Effective mass along ∇x from the ground state's density, in a tetragonal lattice with space group P4bm

In the infinite continuum, H = −∇² + (∇²√ρ)/√ρ has ground state √ρ, where

ρ = 1 + 0.15 C₁ + 0.3 C₂ + 0.3 C₃
C₁ = cos z
C₂ = sin z
C₃ = sin 2x sin y sin z − sin x sin 2y sin z

The coordinates are the phases of the reciprocal basis vectors, in which ∇² = ∂x² + ∂y² + 1.5∂z². For small k along ∇x the lowest band is φ|k|². Bound φ = m/m*, which is also a mean-field condensate's superfluid fraction at this density.

Bounds are rounded outwards (lower ones down, upper ones up). Percentages come from the printed numbers.

For periodic u, the state √ρ exp(iκ(x + u)) has energy κ²J, where J = ⟨ρ|∇(x + u)|²⟩ is a mean over the cell. The best u is exact to order κ², so φ = min J. Subdividing the cell proves 0.22 ≤ ρ ≤ 1.78, so φ ≥ 0.22. By Cauchy–Schwarz, any conserved current also gives a lower bound. A uniform one gives φ ≥ 1/⟨1/ρ⟩ ≥ 0.90, and straight streamlines (Leggett) the mean of each line's harmonic mean, φ ≥ 0.97. At fixed x, ρ averages to 1, so no u(x) improves on φ ≤ 1.

Any u has a residual r = ∇·ρ∇(x + u), and correcting it would lower J by exactly ⟨r (−∇·ρ∇)⁻¹ r⟩. Replacing ρ there by its extremes puts the minimum between J − R/0.22 and J − R/1.78, where R = ⟨r (−∇²)⁻¹ r⟩. These 24 waves are needed, with −∇²f = tf:

wave | t | mean square
f₁ = cos 2x sin y sin z | 6.5 | 1/8
f₂ = cos x sin 2y sin z | 6.5 | 1/8
f₃ = sin x cos y | 2 | 1/4
f₄ = sin 2x | 4 | 1/2
f₅ = cos 2x sin y | 5 | 1/4
f₆ = cos x sin 2y | 5 | 1/4
f₇ = sin x cos y cos 2z | 8 | 1/8
f₈ = sin 3x cos y | 10 | 1/4
f₉ = sin 2x cos 2z | 10 | 1/4
f₁₀ = sin x cos 3y | 10 | 1/4
f₁₁ = cos 2x sin y sin 2z | 11 | 1/8
f₁₂ = cos 2x sin y cos 2z | 11 | 1/8
f₁₃ = cos x sin 2y sin 2z | 11 | 1/8
f₁₄ = cos x sin 2y cos 2z | 11 | 1/8
f₁₅ = sin 4x | 16 | 1/2
f₁₆ = sin 3x cos y cos 2z | 16 | 1/8
f₁₇ = sin x cos 3y cos 2z | 16 | 1/8
f₁₈ = sin 3x cos 3y | 18 | 1/4
f₁₉ = sin 4x cos 2y | 20 | 1/4
f₂₀ = sin 2x cos 4y | 20 | 1/4
f₂₁ = sin 4x cos 2z | 22 | 1/4
f₂₂ = sin 3x cos 3y cos 2z | 24 | 1/8
f₂₃ = sin 4x cos 2y cos 2z | 26 | 1/8
f₂₄ = sin 2x cos 4y cos 2z | 26 | 1/8

∇x·∇C₁ = 0, ∇x·∇C₂ = 0 and ∇x·∇C₃ = 2 f₁ − f₂. So u = 0 has r = 0.6 f₁ − 0.3 f₂ and R = 0.6²×(1/8)/6.5 + 0.3²×(1/8)/6.5 ≈ 0.008654, giving 0.9606 ≤ φ ≤ 0.9952, which gains nothing from below. Next vary u in f₁ and f₂.

−∇·(C₁∇f₁) = 4 f₁₁
−∇·(C₂∇f₁) = (5/2) f₅ − 4 f₁₂
−∇·(C₃∇f₁) = (1/8) f₃ − (1/2) f₇ − (5/8) f₈ − (5/8) f₁₀ + f₁₅ + f₁₆ + f₁₇ + (9/8) f₁₈ − (5/4) f₁₉ − (11/8) f₂₁ − (3/2) f₂₂ + (13/8) f₂₃
−∇·(C₁∇f₂) = 4 f₁₃
−∇·(C₂∇f₂) = (5/2) f₆ − 4 f₁₄
−∇·(C₃∇f₂) = (1/8) f₃ − (1/4) f₄ − (1/2) f₇ + (5/8) f₈ + (5/8) f₉ − (5/8) f₁₀ − f₁₆ + f₁₇ − (9/8) f₁₈ + (5/4) f₂₀ + (3/2) f₂₂ − (13/8) f₂₄

With coefficients c₁ and c₂, J = 1 − 0.15 c₁ + 0.075 c₂ + 0.8125 c₁² + 0.8125 c₂². Near its minimum, u = 0.092 f₁ − 0.046 f₂ has J ≈ 0.99135 and
r = 0.002 f₁ − 0.001 f₂ − 0.001725 f₃ − 0.00345 f₄ − 0.069 f₅ + 0.0345 f₆ + 0.0069 f₇ + 0.025875 f₈ + 0.008625 f₉ + 0.008625 f₁₀ − 0.0552 f₁₁ + 0.1104 f₁₂ + 0.0276 f₁₃ − 0.0552 f₁₄ − 0.0276 f₁₅ − 0.0414 f₁₆ − 0.0138 f₁₇ − 0.046575 f₁₈ + 0.0345 f₁₉ + 0.01725 f₂₀ + 0.03795 f₂₁ + 0.0621 f₂₂ − 0.04485 f₂₃ − 0.022425 f₂₄.
Then R ≈ 0.000673 (its largest parts being 35% from f₅, 21% from f₁₂ and 8.8% from f₆), so 0.9882 ≤ φ ≤ 0.9910. The best u has the symmetry of ∇x·∇ρ, and all such waves up to a cutoff give:

symmetrized waves in u | J ≤ | φ ≥ | φ ≤ | width/(1 − φ) | time
15 with t ≤ 6.5 | 0.9911 | 0.9891 | 0.9909 | 19% | 1 ms
33 with t ≤ 11 | 0.99077 | 0.98994 | 0.99067 | 7.7% | 1 ms
75 with t ≤ 19 | 0.99066 | 0.99018 | 0.99060 | 4.4% | 1 ms
167 with t ≤ 33.5 | 0.990527 | 0.990491 | 0.990522 | 0.33% | 3 ms
368 with t ≤ 57.5 | 0.9905152 | 0.9905110 | 0.9905147 | 0.039% | 9 ms

So 1.0095761 ≤ m*/m ≤ 1.0095800. Second order in ρ − 1 gives 1 − 0.008654, which is provably too high, by about 8.8% of 1 − φ. Along ∇z, φ lies in [0.93532, 0.93533], so that direction is heavier.

Changing the modulation gives:

ρ | second order | certified φ
1 + 0.075 C₁ + 0.15 C₂ + 0.15 C₃ | 0.99784 | [0.99779, 0.99780]
1 + 0.3 C₂ + 0.3 C₃ | 0.99135 | [0.99057, 0.99058]
1 + 0.15 C₁ + 0.3 C₃ | 0.99135 | [0.99112, 0.99113]
1 + 0.15 C₁ + 0.3 C₂ | 1 | 1